Bounds on BeH₆⁸⁺ (centred hexagon, R = 1.5 bohr) carried over from other molecules

Two electrons move in the continuum around fixed nuclei: H(1), H(2), H(3), H(4), H(5) and H(6) go round a regular hexagon, at a distance R from Be at its centre, where R = 1.5. In atomic units Ĥ = h₁ + h₂ + 1/r₁₂, with h = −∇²/2 − 4/r_Be − 1/r_H(1) − 1/r_H(2) − 1/r_H(3) − 1/r_H(4) − 1/r_H(5) − 1/r_H(6). Energies omit the nuclear repulsion, 6·1/1.5 + 6·4/1.5 + 6·1/2.598 + 3·1/3 ≈ 23.309. The point group is D6h, with Be at (0, 0, 0) and H(1) at (1.50, 0, 0) and the others placed by symmetry. How well do certified results for other charges and sizes bound the energy E of its lowest singlet and triplet, with no new integral?

Bounds are rounded outwards (lower ones down, upper ones up), with L/κ and its weighted sum rounded down and the cost of missing charge up. Percentages come from the printed numbers.

Let another molecule have the certified lower bound L, and fit on some of these centres when enlarged κ times. Scaling gives κT − ΣZ/r + 1/r₁₂ ≥ L/κ with its charges Z, where T is the kinetic energy. Averaging over equivalent placings shares those charges out. From a library of solved molecules of comparable charge and size, a linear program picks some, with weights w that use no more repulsion than Ĥ has (Σw ≤ 1), and leave a share t = 1 − Σwκ ≥ 0 of T. If charges totalling z are missing once w is rounded down, they and tT are bounded like a hydrogenic atom, which costs z²/t for singlets and 5z²/(8t) for triplets. Then E is at least Σ wL/κ less that cost. Each row names a molecule, its charges and the centres that it is put on, and κ is the first two centres' distance here over that in the molecule (rounded up if irrational). The linear program is run with molecules of up to two, six and then seven centres, and a run is left out if it closes under a tenth of the remaining gap to the direct upper bound below.

singlets of diatomics | L | κ | Z at Be | Z at H(1) | L/κ | w
Li₂⁴⁺ (3, 3) on Be, H(1) | −10.670 | 1.5/3 = 0.5 | 3 | 0.5 | −21.340 | 0.418
C₂¹⁰⁺ (6, 6) on Be, H(1) | −44.857 | 1.5/1.25 = 1.2 | 6 | 1 | −37.381 | 0.382
N₂¹²⁺ (7, 7) on H(1), H(3) | −57.682 | 2.598076/1.5 ≈ 1.73206 | 0 | 7/3 | −33.303 | 0.142
O₂¹⁴⁺ (8, 8) on Be, H(1) | −79.077 | 1.5/1 = 1.5 | 8 | 4/3 | −52.718 | 0.056
weighted sum |  | 0.99735252 | 3.994 | 0.997 | −30.8809 | 0.998

With z = 0.006 + 6·0.003 and t = 0.00264748, E ≥ −30.8809 − 0.2176 = −31.0985.

singlets of up to four centres | L | κ | Z at Be | Z at H(1) | L/κ | w
B₃¹³⁺ (5, 5, 5) on H(1), Be, H(4) | −42.865 | 1.5/1 = 1.5 | 5 | 5/3 | −28.577 | 11/27
ON¹³⁺ (8, 7) on Be, H(1) | −73.250 | 1.5/1 = 1.5 | 8 | 7/6 | −48.834 | 1/27
LiH₃⁴⁺ (3, 1, 1, 1) on Be, H(1), H(3), H(5) | −9.681 | 1.5/2.5 = 0.6 | 3 | 0.5 | −16.135 | 5/9
weighted sum |  | 1 | 4 | 1 | −22.4151 | 1

No charge is missing, so E ≥ −22.4151. From above, the library's best singlet trial function for this shape, that of LiH₆⁷⁺ (3, 1, 1, 1, 1, 1, 1) on Be, H(1), H(2), H(3), H(4), H(5), H(6), with κ = 1, has T ≤ 7.298, 1/r₁₂ ≤ 1.568 and Σ1/r ≥ 5.370 at Be and 1.340 at H(1)/H(2)/H(3)/H(4)/H(5)/H(6), so E ≤ 7.298 + (1.568 − 4·5.370 − 6·1.340) ≤ −20.654.

triplets of diatomics | L | κ | Z at Be | Z at H(1) | L/κ | w
Li₂⁴⁺ (3, 3) on Be, H(1) | −10.670 | 1.5/3 = 0.5 | 3 | 0.5 | −21.340 | 0.399
B₂⁸⁺ (5, 5) on H(1), H(3) | −29.508 | 2.598076/2 ≈ 1.29904 | 0 | 5/3 | −22.716 | 0.2
C₂¹⁰⁺ (6, 6) on Be, H(1) | −44.837 | 1.5/1.25 = 1.2 | 6 | 1 | −37.365 | 0.201
O₂¹⁴⁺ (8, 8) on Be, H(1) | −79.057 | 1.5/1 = 1.5 | 8 | 4/3 | −52.705 | 0.198
weighted sum |  | 0.997508 | 3.987 | 5987/6000 | −31.0039 | 0.998

With z = 0.013 + 6·13/6000 and t = 0.002492, E ≥ −31.0039 − 0.1696 = −31.1735.

triplets of up to four centres | L | κ | Z at Be | Z at H(1) | L/κ | w
BHe₂⁷⁺ (2, 5, 2) on H(1), Be, H(4) | −20.802 | 1.5/1.5 = 1 | 5 | 2/3 | −20.802 | 1/19
B₃¹³⁺ (5, 5, 5) on H(1), Be, H(4) | −41.816 | 1.5/1 = 1.5 | 5 | 5/3 | −27.878 | 8/19
LiH₃⁴⁺ (3, 1, 1, 1) on Be, H(1), H(3), H(5) | −7.554 | 1.5/2.5 = 0.6 | 3 | 0.5 | −12.590 | 9/19
BeH₃⁵⁺ (4, 1, 1, 1) on Be, H(1), H(3), H(5) | −11.735 | 1.5/2.5 = 0.6 | 4 | 0.5 | −19.559 | 1/19
weighted sum |  | 1 | 4 | 1 | −19.8261 | 1

No charge is missing, so E ≥ −19.8261. From above, the library's best triplet trial function for this shape, that of LiH₆⁷⁺ (3, 1, 1, 1, 1, 1, 1) on Be, H(1), H(2), H(3), H(4), H(5), H(6), with κ = 1, has T ≤ 5.959, 1/r₁₂ ≤ 0.745 and Σ1/r ≥ 3.781 at Be and 1.371 at H(1)/H(2)/H(3)/H(4)/H(5)/H(6), so E ≤ 5.959 + (0.745 − 4·3.781 − 6·1.371) ≤ −16.646.

Solving this system directly shows the losses. In brackets is each bound's distance from the direct upper bound, relative to the ionization energy (the ion's ground energy, from a separate trial function, less this level's upper bound: −12.001 + 21.660 = 9.659 for ¹A₁g, −12.001 + 17.214 = 5.213 for ³E₁u):

spin | direct enclosure | direct, without electron repulsion | carried lower bounds | carried upper bound
singlet | [−21.6603610, −21.6602842] | −24.006 (24%) | −31.0985 (98%), −22.4151 (7.8%) | −20.654 (10%)
triplet | [−17.21556, −17.21426] | −18.129 (18%) | −31.1735 (268%), −19.8261 (50%) | −16.646 (11%)

The carried bounds alone put the triplet at least 0.8279 above the singlet.